Two-electron density-matrix bounds for formic anhydride (C₂H₂O₃), (12e, 12o)

The model geometry is planar C2v, with these bond lengths in Å: C1–O1, C2–O3 1.18; C1–O2, C2–O2 1.36; C1–H1, C2–H2 1.10. Angles: C2–O2–C1 123°, O1–C1–O2 128°, H1–C1–O2 107°. Dihedral: C2–O2–C1–O1 0°. H is the Coulomb Hamiltonian of 12 electrons in the 12 natural orbitals of a ¹A₁ CASSCF/def2-SVP solution, with 13 inner orbitals (7 a₁, 1 b₁, 5 b₂) kept full. This finite model is defined by its integrals in double precision, and its lower bounds say nothing about the continuum.

Orbitals (C2v labels; main atomic weights):
1 (a₁): σ(C–O, C–H); O1/O3 2p 37%, C 2s 30%, H 1s 19%
2 (b₂): σ(C–O, C–H); O1/O3 2p 40%, C 2s 26%, H 1s 18%
3 (b₂): σ(C–O, C–H); C 2p 46%, H 1s 28%
4 (a₁): σ(C–O, C–H); C 2p 41%, O1/O3 2p 28%
5 (a₂): π(C1–O1, C2–O3); O1/O3 2p 62%, C 2p 38%
6 (b₁): π(C1–O1, C2–O3); O1/O3 2p 69%, C 2p 28%
7 (a₂): π*(C1–O1, C2–O3); C 2p 60%, O1/O3 2p 37%
8 (b₁): π*(C–O); C 2p 58%, O1/O3 2p 29%
9 (b₂): σ*(C–O, C–H); C 2s 42%, H 1s 20%, O1/O3 2p 15%
10 (a₁): σ*(C–O, C–H); C 2s 42%, H 1s 29%
11 (a₁): σ*(C–O, C–H); C 2p 40%, H 1s 24%, non-valence 13%
12 (b₂): σ*(C–O, C–H); C 2p 44%, H 1s 31%

The determinant Φ with occupations |222222000000⟩ lies at −301.2460 hartree. E is H's lowest singlet eigenvalue, in millihartree (mEh) from there, and −E will be called the correlation energy. How closely does each positivity condition bound E, and what does it forbid?

Energy bounds are rounded outwards (lower ones down, upper ones up). The gaps and percentages that follow come from the printed numbers, and are rounded down where marked ≥.

⟨H⟩ is linear in the one- and two-electron density matrices (the moments), so its minimum under conditions that every state obeys is a lower bound, here certified in interval arithmetic. The minimizing moments are called the optimum. With annihilators a, occupations n = a†a and their total N, ⟨B†B⟩ ≥ 0 for any linear combination B of monomials aa (D), a†a† (Q) or a†a (G). For aaa (T1) or a†aa (T2), the three-electron terms cancel in ⟨B†B + BB†⟩ ≥ 0. The moments are spin-invariant, and obey the sum rules ⟨X(N − 12)⟩ = ⟨XS_z⟩ = 0 for X = 1 or a†a. So the 12 electrons form 21 singlet and 45 triplet pairs, as do the 12 holes. The 1,446 distinct moments fill blocks of these sizes.
operators | A₁ | A₂ | B₁ | B₂
D, Q, spin 0 | 26 | 16 | 16 | 20
D, Q, spin 1 | 14 | 16 | 16 | 20
G, spin 0 | 40 | 32 | 32 | 40
G, spin 1 | 40 | 32 | 32 | 40
T1, spin 1/2 | 148 | 138 | 138 | 148
T1, spin 3/2 | 52 | 58 | 58 | 52
T2, spin 1/2 | 448 | 416 | 416 | 448
T2, spin 3/2 | 200 | 196 | 196 | 200

H couples Φ by V = 182 mEh to a function with occupations |222211110000⟩ that lies Δ = 1628 above it, so those two alone reach about Δ/2 − √(V² + Δ²/4) = −20. Full CI (57,008 ¹A₁ functions) gives a state Ψ with the leading weights |222222000000⟩ 0.910, |222211110000⟩ 0.020, |222202200000⟩ 0.0063, |222220200000⟩ 0.0063, |222220020000⟩ 0.0043, |222202020000⟩ 0.0039 and occupations 1.983, 1.983, 1.979, 1.979, 1.944, 1.944, 0.062, 0.051, 0.021, 0.021, 0.017, 0.017. Ψ proves E ≤ −177.042 and is numerically exact, so a lower bound's gap to that is its own slack. Among cheaper upper bounds, CISD (193 functions) gives −164.8, CISDT (1,523 functions) gives −165.4 and CISDTQ (7,174 functions) gives −176.61.

In the ladder, Pauli caps each spin orbital at one electron. An eigenvalue is the least value of a condition's mean square over B with coefficients of norm 1, and the last column has those below −10⁻⁵ of the next two conditions, at each optimum.
conditions | E ≥ | gap | gap over −E | seconds | eigenvalues
D | −15783 | 15605.958 | 8815% | 1.2 | Q −5.0, G −30
D+Pauli | −10974 | 10796.958 | 6099% | 1.5 | Q −1.0, G −10
DQ | −5132 | 4954.958 | 2799% | 1.2 | G −5.0, T1 −0.50
DG | −193.54 | 16.498 | 9.3% | 1.9 | Q −0.026, T1 −0.027
DQG | −189.23 | 12.188 | 6.9% | 2.1 | T1 −0.0062, T2 −0.013
DQG+T1 | −179.91 | 2.868 | 1.6% | 6.1 | T2 −0.0062
DQG+T2 | −177.389 | 0.347 | 0.20% | 60 | –
DQG+T1+T2 | −177.385 | 0.343 | 0.19% | 63 | –

D alone lets orbital 2 [σ(C–O, C–H)] hold 4.38 electrons, and Pauli closes 31% of the D gap.

The D+Pauli optimum violates Q, for example on orbitals 1, 4 [σ(C–O, C–H)]. For B = a†₁↑a†₄↑, B†B = (1−n₁↑)(1−n₄↑) = 1 − n₁↑ − n₄↑ + n₁↑n₄↑ has the rounded mean 0.000 in Ψ, but −0.898 in that optimum. In all, Q closes 54% of the D+Pauli gap. Imposing this inequality alone gives E ≥ −10959, or 0.3% of the gain from Q. All of Q on these 2 orbitals gives E ≥ −10893, or 1.4% of that gain.

The DQ optimum violates G, for example on orbitals 5 [π(C1–O1, C2–O3)] and 7 [π*(C1–O1, C2–O3)]. For B = a†₅↑a₇↑, B†B = (1−n₅↑)n₇↑ = n₇↑ − n₅↑n₇↑ has the mean 0.016 in Ψ, but −2.000 in that optimum. In all, G closes 99.8% of the DQ gap. Imposing this inequality alone gains next to nothing. All of G on these 2 orbitals gains next to nothing.

The DG optimum violates Q, for example on orbitals 5, 6 [π(C1–O1, C2–O3)], 7 [π*(C1–O1, C2–O3)] and 8 [π*(C–O)]. Take B₁ = a†₇↑a†₈↓, B₂ = a†₇↓a†₈↑ and B₃ = a†₅↑a†₆↓.
rounded mean of | Ψ | DG
B₁†B₁ = (1−n₇↑)(1−n₈↓) = 1 − n₇↑ − n₈↓ + n₇↑n₈↓ | 0.955 | 0.952
B₂†B₂ = (1−n₇↓)(1−n₈↑) = 1 − n₇↓ − n₈↑ + n₇↓n₈↑ | 0.955 | 0.952
B₃†B₃ = (1−n₅↑)(1−n₆↓) = 1 − n₅↑ − n₆↓ + n₅↑n₆↓ | 0.011 | 0.007
B₁†B₂ = a₈↓a₇↑a†₇↓a†₈↑ = a†₇↓a†₈↑a₈↓a₇↑ | −0.011 | −0.012
B₁†B₃ = a₈↓a₇↑a†₅↑a†₆↓ = a†₅↑a†₆↓a₈↓a₇↑ | −0.074 | −0.078
B₂†B₃ = a₈↑a₇↓a†₅↑a†₆↓ = a†₅↑a†₆↓a₈↑a₇↓ | 0.070 | 0.070
For B = B₁ − B₂ + 10B₃, the last column gives ⟨B†B⟩ = 0.952 + 0.952 + 100×0.007 + 2×0.012 − 20×0.078 − 20×0.070 = −0.332, against 0.152 in Ψ. In all, Q closes 26% of the DG gap. Imposing this 3×3 block alone gains next to nothing. All of Q on these 4 orbitals gives E ≥ −193.37, or 3.9% of the gain from Q.

The DQG optimum violates T1, for example on orbitals 1 [σ(C–O, C–H)], 5 [π(C1–O1, C2–O3)], 7 [π*(C1–O1, C2–O3)], 8 [π*(C–O)] and 10 [σ*(C–O, C–H)]. Take B₁ = a₁₀↑a₈↑a₅↓ and B₂ = a₈↑a₇↑a₁↓ (braces are anticommutators).
rounded mean of | Ψ | DQG
{B₁†, B₁} = n₅↓n₈↑n₁₀↑ + (1−n₅↓)(1−n₈↑)(1−n₁₀↑) = 1 − n₅↓ − n₈↑ − n₁₀↑ + n₅↓n₈↑ + n₅↓n₁₀↑ + n₈↑n₁₀↑ | 0.0165 | 0.0200
{B₂†, B₂} = n₁↓n₇↑n₈↑ + (1−n₁↓)(1−n₇↑)(1−n₈↑) | 0.0066 | 0.0007
{B₁†, B₂} = −[n₈↑ + (1−n₈↑)]a†₅↓a†₁₀↑a₇↑a₁↓ = −a†₅↓a†₁₀↑a₇↑a₁↓ | 0.0024 | 0.0052
In the last column the cross term's size exceeds the Cauchy–Schwarz limit √(0.0200×0.0007) = 0.0037. For B = B₁ − 3B₂, ⟨B†B + BB†⟩ = 0.0200 + 9×0.0007 − 6×0.0052 = −0.0049, against 0.0615 in Ψ. In all, T1 closes 76% of the DQG gap. Imposing this 2×2 block alone gains next to nothing. All of T1 on these 5 orbitals gains next to nothing.

The DQG optimum violates T2, for example on orbitals 5, 6 [π(C1–O1, C2–O3)], 7 [π*(C1–O1, C2–O3)] and 8 [π*(C–O)]. Take B₁ = a†₇↓a₈↑a₆↑, B₂ = a†₈↓a₇↑a₆↑ and B₃ = a†₈↓a₈↑a₅↑.
rounded mean of | Ψ | DQG
{B₁†, B₁} = n₆↑(1−n₇↓)n₈↑ + (1−n₆↑)n₇↓(1−n₈↑) = n₇↓ − n₆↑n₇↓ + n₆↑n₈↑ − n₇↓n₈↑ | 0.0139 | 0.0191
{B₂†, B₂} = n₆↑n₇↑(1−n₈↓) + (1−n₆↑)(1−n₇↑)n₈↓ | 0.0150 | 0.0149
{B₃†, B₃} = n₅↑n₈↑(1−n₈↓) + (1−n₅↑)(1−n₈↑)n₈↓ | 0.0146 | 0.0129
{B₁†, B₂} = −[n₆↑ + (1−n₆↑)]a†₈↑a†₈↓a₇↓a₇↑ = −a†₈↑a†₈↓a₇↓a₇↑ | −0.0107 | −0.0103
{B₁†, B₃} = −[n₈↑ + (1−n₈↑)]a†₆↑a†₈↓a₇↓a₅↑ = −a†₆↑a†₈↓a₇↓a₅↑ | 0.0110 | 0.0145
{B₂†, B₃} = [(1−n₈↓) + n₈↓]a†₆↑a†₇↑a₈↑a₅↑ = a†₆↑a†₇↑a₈↑a₅↑ | −0.0136 | −0.0138
For B = B₁ − B₂ − 2B₃, the last column gives ⟨B†B + BB†⟩ = 0.0191 + 0.0149 + 4×0.0129 + 2×0.0103 − 4×0.0145 − 4×0.0138 = −0.0070, against 0.0103 in Ψ. In all, T2 closes 97% of the DQG gap. Imposing this 3×3 block alone gains next to nothing. All of T2 on these 4 orbitals gains next to nothing.

T2 closes 88% of the DQG+T1 gap. Its eigenvalue −0.0062 at that optimum belongs to B = 0.27 n₇↑a₆↑ + 0.26 a†₇↑a₈↑a₅↑ + 0.24 n₈↑a₆↑ + 0.22 n₇↓a₆↑ + 0.21 a†₈↑a₇↑a₅↑ + …

The optima's moments, here and above, are uncertified. In this selection, n with no arrow counts both spins, and S is an orbital's spin.
rounded mean of | Ψ | DQG+T1+T2 | DQG+T1 | DQG | DQ
n₁, n₂ | 1.983 | 1.983 | 1.983 | 1.980 | 1.000
n₃, n₄ | 1.979 | 1.979 | 1.978 | 1.978 | 1.000
n₅ | 1.944 | 1.944 | 1.943 | 1.938 | 1.000
n₆ | 1.944 | 1.944 | 1.942 | 1.936 | 1.000
n₇ | 0.062 | 0.062 | 0.065 | 0.071 | 1.000
n₈ | 0.051 | 0.051 | 0.051 | 0.055 | 1.000
n₉ | 0.021 | 0.021 | 0.022 | 0.023 | 1.000
n₁₀ | 0.021 | 0.021 | 0.021 | 0.023 | 1.000
n₁₁, n₁₂ | 0.017 | 0.017 | 0.017 | 0.018 | 1.000
a†₇↑a†₇↓a₅↓a₅↑ | −0.080 | −0.081 | −0.079 | −0.078 | 0.000
a†₇↑a†₇↓a₆↓a₆↑ | −0.080 | −0.080 | −0.086 | −0.097 | 0.000
a†₈↑a†₈↓a₆↓a₆↑ | −0.067 | −0.067 | −0.064 | −0.061 | 0.000
S₇·S₈ | −0.016 | −0.016 | −0.016 | −0.017 | −0.010
S₅·S₆ | −0.016 | −0.016 | −0.016 | −0.017 | −0.010

So −177.385 ≤ E ≤ −177.042. CISD provably holds at least 164.8/189.23 ≥ 87.0% of the correlation energy by DQG, and 164.8/177.385 ≥ 92.9% by DQG+T1+T2.